Second-order bounds on the dipole moment μ_y of FSiCl

FSiCl lies in the yz plane, with z pointing from Si to Cl and F on the +y side. It has F–Si = 1.63 Å, Si–Cl = 2.11 Å and ∠FSiCl = 101°. Ĥ is the Coulomb Hamiltonian of 14 electrons (26 more are frozen) in 10 orbitals: 12a′² 13a′² 3a″² 14a′² 4a″² 15a′² 16a′² of Hartree–Fock (RHF) in cc-pVDZ, and the 3 virtual combinations closest to the STO-3G space. Its rounded integrals define a finite-basis problem, not the continuum one. Energies are in Eh, with totals counted from E(RHF) = −847.951 Eh. The Fock levels are 12a′ −0.762 (71% on F), 13a′ −0.677 (90% on F), 3a″ −0.666 (94% on F), 14a′ −0.591 (55% on Cl), 4a″ −0.481 (95% on Cl), 15a′ −0.478 (93% on Cl), 16a′ −0.392 (68% on Si), 5a″ 0.110 (91% on Si), 17a′ 0.284 (75% on Si) and 18a′ 0.371 (78% on Si). Percentages are uncertified weights of orbitals on atoms and, below, of vectors in excitations i → a of the RHF determinant (only the largest are listed).

ψ is the lowest of 2528 ¹A′ states (in Cs), and A is the dipole moment μ_y, Σqy over all charges q, about the centre of nuclear charge (in D). Operators are projected on these states. Enclose ⟨A⟩ in ψ with a width quadratic in the error of the trial states φ: configuration interaction truncated by excitation rank. A sharp floor under the second level may be used. Bounds are rounded outwards. Widths are taken from the printed bounds; other table entries, intermediate steps and diagnostics use unrounded values.

As exceptions, shares of the width and ratios quoted in the text come from the printed numbers. The bound s on the sine of φ's angle to ψ is rounded up.

The one-electron matrix of A has the rounded eigenvalues −6.3, −5.83, −5.82, −0.94, 1.44, 1.66, 1.74, 1.78, 2.1, 4.96, and the frozen electrons add 15.06. Filling the unrounded ones from either end with 7 pairs gives A₋ = −13.1 ≤ A ≤ A₊ = 40.6. The second ¹A′ level (84% 4a″ → 5a″), rounded down, is β = 0.284. A verified Cholesky factorization of Ĥ − β plus a rank-one term proves that only ψ lies below it (this step needs the whole matrix, and is not timed below). Let E and a be the means in φ, r = (Ĥ − E)φ, σ = ‖r‖ and f = (A − a)φ. By Temple and Eckart, the sine of φ's angle to ψ is at most s = σ/√(σ² + (β − E)²).

For x ⊥ φ, subtracting [Ĥ, |x⟩⟨φ| − |φ⟩⟨x|] from A leaves ⟨A⟩ unchanged since ψ is an eigenstate (the hypervirial theorem). In φ, the mean becomes a′ = a − 2⟨r, x⟩ and the spread ρ = ‖f − Kx‖, where K is Ĥ − E projected off φ. Splitting ψ along and across φ then puts ⟨A⟩ between a′ ∓ 2sρ + s²(A∓ − a′ ∓ 2σ‖x‖), and solving Kx ≈ f removes the term linear in s.

CISDTQ has E = −0.0405 and σ = 0.008640, so s = 0.008640/√(0.008640² + 0.3245²) ≈ 0.0267. It has a = −1.0924, ‖f‖ = 4.358 and ⟨r, f⟩ = 0.000192. On f, K has mean 0.64561 and root mean square 0.65777, so the best multiple is x = (0.64561/0.65777²) f = 1.49 f, with ρ = 4.358×√(1 − (0.64561/0.65777)²) ≈ 0.834. With x minimizing ρ among m vectors f, Kf, …:
m | ms | ρ | ‖x‖ | a′ | 2sρ | lower | upper
0 | – | 4.36 | 0 | −1.0924 | 0.232 | −1.34 | −0.83
1 | 14 | 0.834 | 6.50 | −1.0930 | 0.0444 | −1.15 | −1.01
2 | 23 | 0.646 | 6.67 | −1.0921 | 0.0344 | −1.14 | −1.02
4 | 38 | 0.313 | 6.96 | −1.0925 | 0.0166 | −1.118 | −1.046
8 | 55 | 0.0410 | 7.11 | −1.0925 | 0.00218 | −1.104 | −1.060
16 | 79 | 0.00192 | 7.12 | −1.0925 | 0.000102 | −1.102 | −1.062
32 | 120 | 1.82×10⁻⁶ | 7.12 | −1.0925 | 9.70×10⁻⁸ | −1.102 | −1.062

At m = 8 the bounds are −1.0925 − 0.00218 − 0.000708×(12.01 + 0.12) and −1.0925 + 0.00218 + 0.000708×(41.69 + 0.12). The two terms in ρ are then 9.9% of the width, against 91% at m = 0. The last x is 44% 16a′ → 18a′, 25% 14a′ → 18a′ and 15% 3a″ → 5a″, and its largest contributions to a′ − a are −3.8×10⁻⁵ (12a′² 13a′ 16a′² → 5a″² 17a′ 18a′²), −2.4×10⁻⁵ (12a′² 13a′ 14a′ 16a′ → 5a″² 17a′ 18a′²) and −1.3×10⁻⁵ (3a″ 14a′² 16a′² → 5a″ 17a′² 18a′²).

Diagonalization gives −1.0925, from which these errors are counted. Each row uses the first m within 15% of its best width, and the last column divides its width by 0.0862, the distance from RHF's −1.1787 to the uncertified true −1.0925 (A₋ or A₊ marks a bound no better than that):
φ | dimension | σ | s | error of a | of the last a′ | width at m = 0 | m used | lower | upper | relative width
RHF | 1 | 0.221 | 0.615 | −0.086 | 0.039 | 33 | 2 | −9 | 18 | 310
CISD | 136 | 0.0732 | 0.222 | 0.0021 | −0.0052 | 6.7 | 8 | −1.8 | 1.1 | 34
CISDT | 604 | 0.0372 | 0.115 | −0.00095 | −0.00044 | 2.8 | 8 | −1.27 | −0.53 | 8.6
CISDTQ | 1528 | 0.00864 | 0.0267 | 5.4×10⁻⁵ | −4.3×10⁻⁵ | 0.51 | 8 | −1.104 | −1.060 | 0.51
CISDTQ5 | 2268 | 0.00192 | 0.00592 | −5.7×10⁻⁶ | −1.6×10⁻⁶ | 0.12 | 16 | −1.0930 | −1.0909 | 0.024

From CISD to CISDTQ5, s falls 38-fold, the plain width 56-fold and the corrected one 1400-fold. The RHF value, −1.17869, is first excluded by CISDTQ, and CISDTQ5 proves that correlation in this space raises ⟨A⟩ by 0.0856 to 0.0878 D. ⟨A⟩ is negative, as CISDT is the first to prove. Of the uncertified shift, 0.0862, changes of occupation (chiefly 14a′ −0.014, 16a′ −0.038, 5a″ +0.043, 17a′ +0.020 and 18a′ +0.017) supply 0.0616. The other 0.0246 is off-diagonal, A_pq times the density matrix, with its largest terms from 3a″–5a″ (2×1.17×0.0395 ≈ 0.092), 16a′–18a′ (2×1.87×(−0.0203) ≈ −0.076) and 12a′–18a′ (2×0.754×0.0229 ≈ 0.035).

Changing Si–Cl from 2.11 Å, with new orbitals, CISDTQ5 gives:
Si–Cl | RHF | range | s | m | ρ | a′ | lower | upper
1.80 Å | −1.141 | [−13.5, 40.8] | 0.0037 | 16 | 0.00065 | −1.06003 | −1.06021 | −1.05945
2.50 Å | −1.258 | [−12.7, 40.4] | 0.0098 | 16 | 0.0026 | −1.1653 | −1.1665 | −1.1613
2.80 Å | −1.305 | [−12.6, 40.3] | 0.013 | 16 | 0.0038 | −1.2037 | −1.2056 | −1.1971
3.40 Å | −1.338 | [−12.6, 40.2] | 0.018 | 16 | 0.0083 | −1.217 | −1.221 | −1.204

So ⟨A⟩ falls at each step up to 2.80 Å.